Weighted clusters for a compass–Heisenberg-type model on a bond-depleted checkerboard lattice, K = (−1, −1), J = −0.1

Spins 1/2 with Pauli matrices σ = (X, Y, Z) sit on an infinite checkerboard lattice with 1/2 of its bonds removed. Its 2D cell has four sites (A1, A2, B1, B2), and B2(−1,−1) is B2 shifted by (−1,−1) cells. Each cell's six bonds form two symmetry classes:
class 1, K₁ = −1: x-bonds A1–B2, A2–B1; y-bonds A1–B2(−1,−1), A2–B1(−1,1) (making chains)
class 2, K₂ = −1: x-bond A1–A2(0,−1); y-bond A1–A2 (making chains)
H = Σ K σᵞᵢσᵞⱼ + J Σ σᵢ·σⱼ counts each bond once, with J = −0.1. Here γ is the bond's own axis. Bound the ground-state energy per site, e.

Bounds are rounded outwards (lower ones down, upper ones up). Unless stated otherwise, gaps and percentages come from the printed numbers.

Let k₁, k₂ be the means of ⟨σᵞσᵞ⟩ over each class and c₁, c₂ those of ⟨σ·σ⟩ over each class. Then e = −k₁ − 0.5 k₂ − 0.1 c₁ − 0.05 c₂. A symmetry that permutes the bonds' axes permutes X, Y and Z with them, by a rotation that includes time reversal if the permutation is odd. One bond is diagonal in Bell states, with levels 1.3, 0.9, −1.1, −1.1. Term by term, e ≥ −(3/2) × 1.1 = −1.6500.

Any state bounds e from above. These repeat a unit along the given cell vectors, perhaps with commuting or disjoint gates on top, so that interval arithmetic can evaluate them on the infinite lattice.
optimized unit | repeated by | e ≤
four unentangled spins | (1,0) (0,1) | −0.9 + 10⁻⁶
four spins with 6 commuting gates exp(−iθSᶻSᶻ), one a bond, in local axes | (1,0) (0,1) | −0.9988
one 16-site cluster | (2,0) (0,2) | −0.9893
one 16-site cluster joined by four 4-site gates | (2,0) (0,2) | −1.0087

For Anderson's cluster bound, spread one cell's total couplings, −4 for k₁, −2 for k₂, −0.4 for c₁ and −0.2 for c₂, over the matching terms in a cluster, to make an operator W. Averaged over its symmetry copies, ⟨W⟩ = 4e in the ground state, so e ≥ λ/4 for its lowest eigenvalue λ. The weights can be tuned, and other terms added with weights that cancel over equivalent places, since neither changes that average. These are five of 46 clusters tried with tuned weights, each the best trade-off of bound and simplicity in its size range, except V, picked as a weaker contrast:
I, B1 with its two neighbours and two further sites: B1, A2, A2(1,−1), A1, A1(1,0)
II, a class-1 bond with its four neighbours and one further site: A1, B2, A2, A2(0,−1), A1(1,1), B2(−1,−1), B1
III, A1 with its four neighbours and four further sites: A1, A2, A2(0,−1), B2, B2(−1,−1), B1, B1(−1,0), A1(1,1), A1(−1,−1)
IV, A1 with its four neighbours and six further sites: A1, A2, A2(0,−1), B2, B2(−1,−1), B1, B1(−1,0), A1(1,1), A1(−1,−1), A2(−1,0), A2(1,−1)
V, B1 with its two neighbours and eight further sites: B1, A2, A2(1,−1), A1, A1(1,0), A1(0,1), A1(1,−1), B1(1,−1), B1(−1,1), B2, B2(0,−1)

The table has certified lower bounds on e, with the number of free weights in brackets. The gap is from a row's best bound to the best trial state's energy, relative to that energy's magnitude, 1.0087.
cluster | sites | bonds by class | equal weights | tuned weights | added pair terms | added four-site terms | gap | seconds
I | 5 | 2+2 | −1.1362 | none free | none free | none free | 13% | <0.1
II | 7 | 4+2 | −1.1333 | −1.0992 (8) | −1.0806 (28) | not run | 7.1% | 0.4
III | 9 | 6+2 | −1.1173 | −1.0785 (4) | −1.0690 (12) | not run | 6.0% | 0.7
IV | 11 | 8+2 | −1.1205 | −1.0722 (6) | −1.0613 (26) | not run | 5.2% | 8
V | 11 | 6+4 | −1.1258 | −1.0772 (6) | −1.0537 (27) | not run | 4.5% | 7
On V, tuned weights close 42% of the gap from −1.1258 and added pair terms 20%.

Number the sites of IV from 1 to 11. Each row's terms share its weight evenly.
for | terms | equal weight | mean in a ground state of that W | tuned weight
k₁ | 1–4, 1–5 | −1 | 0.462 | −2.08
k₁ | 2–6, 3–7 | −1 | 0.470 | −0.94
k₁ | 4–8, 5–9 | −1 | 0.838 | −0.72
k₁ | 6–11, 7–10 | −1 | 0.847 | −0.26
k₂ | 1–2, 1–3 | −2 | 0.662 | −2
c₁ | 1–4, 1–5 | −0.1 | 0.845 | −0.23
c₁ | 2–6, 3–7 | −0.1 | 0.904 | −0.07
c₁ | 4–8, 5–9 | −0.1 | 0.947 | −0.07
c₁ | 6–11, 7–10 | −0.1 | 0.949 | −0.03
c₂ | 1–2, 1–3 | −0.2 | 0.884 | −0.2
Equal weights let k₁ be 0.462 on 1–4 but 0.847 on the equivalent 6–11. Tuning gives these two terms the weights −1.0 and −0.13, and both means become 0.630 in a mixture of the tuned W's lowest states. With these rounded weights, interval Cholesky factorization proves W ≥ −4.2888, so e ≥ −1.0722.

That optimum still tells apart operators that the lattice makes equivalent. Added terms equalize the sets (a), (b) and (c) in turn, each the best of up to four tried, using seven of the 20 further free weights.
set | added terms | mean just before its turn | weight
(a) | Z₁Z₄, Z₁Z₅ | −0.186 | 0.237
(a) | Z₂Z₆, Z₃Z₇ | −0.346 | −0.04
(a) | Z₄Z₈, Z₅Z₉ | −0.331 | −0.131
(a) | Z₇Z₁₀, Z₆Z₁₁ | −0.349 | −0.066
(b) | X₁X₈, Y₁Y₉ | 0.363 | −0.227
(b) | X₁X₉, Y₁Y₈ | 0.446 | 0.142
(b) | X₂X₁₁, Y₃Y₁₀ | 0.369 | −0.115
(b) | X₃X₁₀, Y₂Y₁₁ | 0.435 | 0.2
(c) | X₁X₁₀, Y₁Y₁₁ | 0.318 | −0.146
(c) | X₃X₉, Y₂Y₈ | 0.422 | 0.146
The ten earlier weights are now −1.889, −0.745, −0.95, −0.416, −2, −0.389, −0.226, 0.129, 0.086, −0.2. With this rounding, W ≥ −4.2507, so e ≥ −1.0627, a gain of 0.0095. With unrounded weights, the three steps bring 34%, 45% and 21% of the gain. The table's −1.0613 comes from a separate certificate, with all 26 free weights tuned to seven decimals.

The best lower bound is the table's entry for V with added pair terms, whose certificate isn't printed. So −1.0537 ≤ e ≤ −1.0087, which is 0.1087 to 0.1537 below the unentangled state's −0.9. Diagonalizing 16 sites with periods (2,0) (0,2) gives an uncertified −1.0247.
uncertified mean | optimum of cluster V | best trial state | difference × coefficient in e
k₁ | 0.6174 | 0.5948 | 0.0226
k₂ | 0.6104 | 0.5530 | 0.0287
c₁ | 0.8697 | 0.9255 | −0.0056
c₂ | 0.8818 | 0.8971 | −0.0008
The last column adds up to 0.0449, which differs from cluster V's gap of 0.0450 owing to rounding.

Retuning cluster IV, without added terms, at other values of J gives these bounds, beside its uncertified means:
J | e ≥ | k₁ | k₂ | c₁ | c₂
−0.7 | −1.9265 | 0.61 | 0.60 | 0.97 | 0.97
−0.5 | −1.6359 | 0.61 | 0.60 | 0.96 | 0.96
−0.3 | −1.3495 | 0.62 | 0.61 | 0.95 | 0.94
0.1 | −0.8848 | 0.63 | 0.61 | 0.35 | 0.34
0.3 | −0.7998 | 0.60 | 0.60 | 0.23 | 0.22
0.7 | −1.1054 | −0.18 | −0.15 | −1.33 | −1.24
Used as a trial state at another J, the original ground state has energy e + (c₁ + 0.5 c₂)(J + 0.1), which can't be below that row's bound. Since e ≤ −1.0087, J = 0.1 gives c₁ + 0.5 c₂ ≥ (−0.8848 + 1.0087)/0.2 ≥ 0.619.